Bound states of a tree with six attractive vertices and one lead

The wires are BC, CE, GH of length 1; AB, BD, CF, EG, GI, HJ, IK of length 2. A half-infinite lead starts at C. A continuous ψ has the energy ∫ψ′² + Σαψ(vertex)², with α = −1 at B, C, E, F, H and I; α = 0 at A, D and K; α = 2 at G and J. Count the levels λ = −κ² below the continuum, and bound them.

Bounds on λ and κ are rounded outwards (lower ones down, upper ones up), and for the supersolution κ coth κℓ is rounded down and κ/sinh κℓ up. Percentages and factors come from the printed bounds, and are rounded up.

For given vertex values, named after the vertices, the least energy is approached with ψ linear on the wires and nearly constant on the leads:

A²/2 + B² + 3C²/2 + D²/2 + E²/2 − F²/2 + 4G² + H²/2 + 5J²/2 + K²/2 − AB − 2BC − BD − 2CE − CF − EG − 2GH − GI − HJ − IK
= (1/2)(A − B)² + (1/2)(D − B)² − (1/2)(F + C)² + (5/2)(J − H/5)² + (2/5)(H − 5G/2)² + (1/2)(K − I)² − (1/2)(I + G)² + 2(G − E/4)² + (3/8)(E − 8C/3)² − (2/3)(C + 3B/2)² + (3/2)B².

With three negative squares, there are exactly three negative levels.

Cutting every wire at its midpoint lowers all levels, and forcing ψ = 0 at a vertex's neighbours raises the lowest. Either way, each attractive vertex is left at the centre of a star, whose κ solves one equation.

vertex | cut star | pinned star
B | κ[tanh(κ/2) + 2 tanh(κ)] = 1, κ ≤ 0.67 | unbound: Σ1/ℓ = 2 ≥ 1
C | κ[1 + 2 tanh(κ/2) + tanh(κ)] = 1, κ ≤ 0.509 | unbound: Σ1/ℓ = 5/2 ≥ 1
E, H | κ[tanh(κ/2) + tanh(κ)] = 1, κ ≤ 0.888 | unbound: Σ1/ℓ = 3/2 ≥ 1
F | κ[tanh(κ)] = 1, κ ≤ 1.2 | κ[coth(2κ)] = 1, κ ≥ 0.957
I | κ[2 tanh(κ)] = 1, κ ≤ 0.772 | unbound: Σ1/ℓ = 1 ≥ 1

So −1.44 ≤ λ₁ ≤ −0.915.

For given vertex values, the least energy plus κ²∫ψ² is a quadratic form. Its matrix Q has the diagonal α + κ×(leads) + Σκ coth κℓ and the off-diagonals −κ/sinh κℓ. At κ = 1, (κ coth κℓ, κ/sinh κℓ) is (1.313, 0.851) for ℓ = 1; (1.037, 0.276) for ℓ = 2. Rounded down and applied to (1, 2, 3, 1, 3, 23, 1, 1, 1, 1, 1), Q gives

A: 1.037×1 − 0.276×2 = 0.485
B: 2.387×2 − 0.276×(1 + 1) − 0.851×3 = 1.669
C: 3.663×3 − 0.851×(2 + 3) − 0.276×23 = 0.386
D: 1.037×1 − 0.276×2 = 0.485
E: 1.350×3 − 0.851×3 − 0.276×1 = 1.221
F: 0.037×23 − 0.276×3 = 0.023
G: 5.387×1 − 0.276×(3 + 1) − 0.851×1 = 3.432
H: 1.350×1 − 0.851×1 − 0.276×1 = 0.223
I: 1.074×1 − 0.276×(1 + 1) = 0.522
J: 3.037×1 − 0.276×1 = 2.761
K: 1.037×1 − 0.276×1 = 0.761

Such a positive vector with no negative row (a supersolution) makes Q positive semidefinite, so λ₁ ≥ −1. In general Q has one negative pivot for each level below −κ². Take the pivots from A to K.

At κ = 0.99 they are 1.03, 2.29, 3.31, 0.991, 1.12, 0.00032, 4.28, 1.17, 1.04, 2.96, 0.954, and at 0.989 the negative one is F's −0.00067, so −0.9801 ≤ λ₁ ≤ −0.9781.
At κ = 0.52 they are 0.668, 1.16, 1.58, 0.441, 0.078, −1.60, 3.77, 0.515, 0.268, 2.30, 0.0023, and at 0.519 the negative ones are F's −1.7 and K's −0.0033, so −0.2704 ≤ λ₂ ≤ −0.2693.
At κ = 0.45 they are 0.628, 1.02, 1.29, 0.305, −0.348, 0.056, −1.45, 1.34, 0.325, 2.46, 0.031, and at 0.449 the negative ones are E's −0.36, G's −2.4 and K's −0.0032, so −0.20250 ≤ λ₃ ≤ −0.20160.

Against those upper bounds, κ² of the deepest cut stars overstates the binding energies by at most 48%, a factor of 3.0 and a factor of 4.0, and the supersolution, with κ set just above the numerical ground state's, overstates the first by at most 2.3%.

With R the inverse of the zero-energy form's matrix, changing one α by −1/Rᵥᵥ makes that form singular, and a level passes through zero.

vertex | α | Rᵥᵥ | the count becomes
A | 0 | 8/3 | 4 for α < −3/8 ≈ −0.375
B | −1 | 2/3 | 4 for α < −5/2
C | −1 | 0 | 3 for every α
D | 0 | 8/3 | 4 for α < −3/8 ≈ −0.375
E | −1 | 8/3 | 4 for α < −11/8 ≈ −1.38
F | −1 | −2 | 2 for α ≥ −1/2
G | 2 | 2/3 | 4 for α < 1/2
H | −1 | 20/3 | 4 for α < −23/20 ≈ −1.15
I | −1 | −4/3 | 2 for α ≥ −1/4
J | 2 | 2/3 | 4 for α < 1/2
K | 0 | 2/3 | 4 for α < −3/2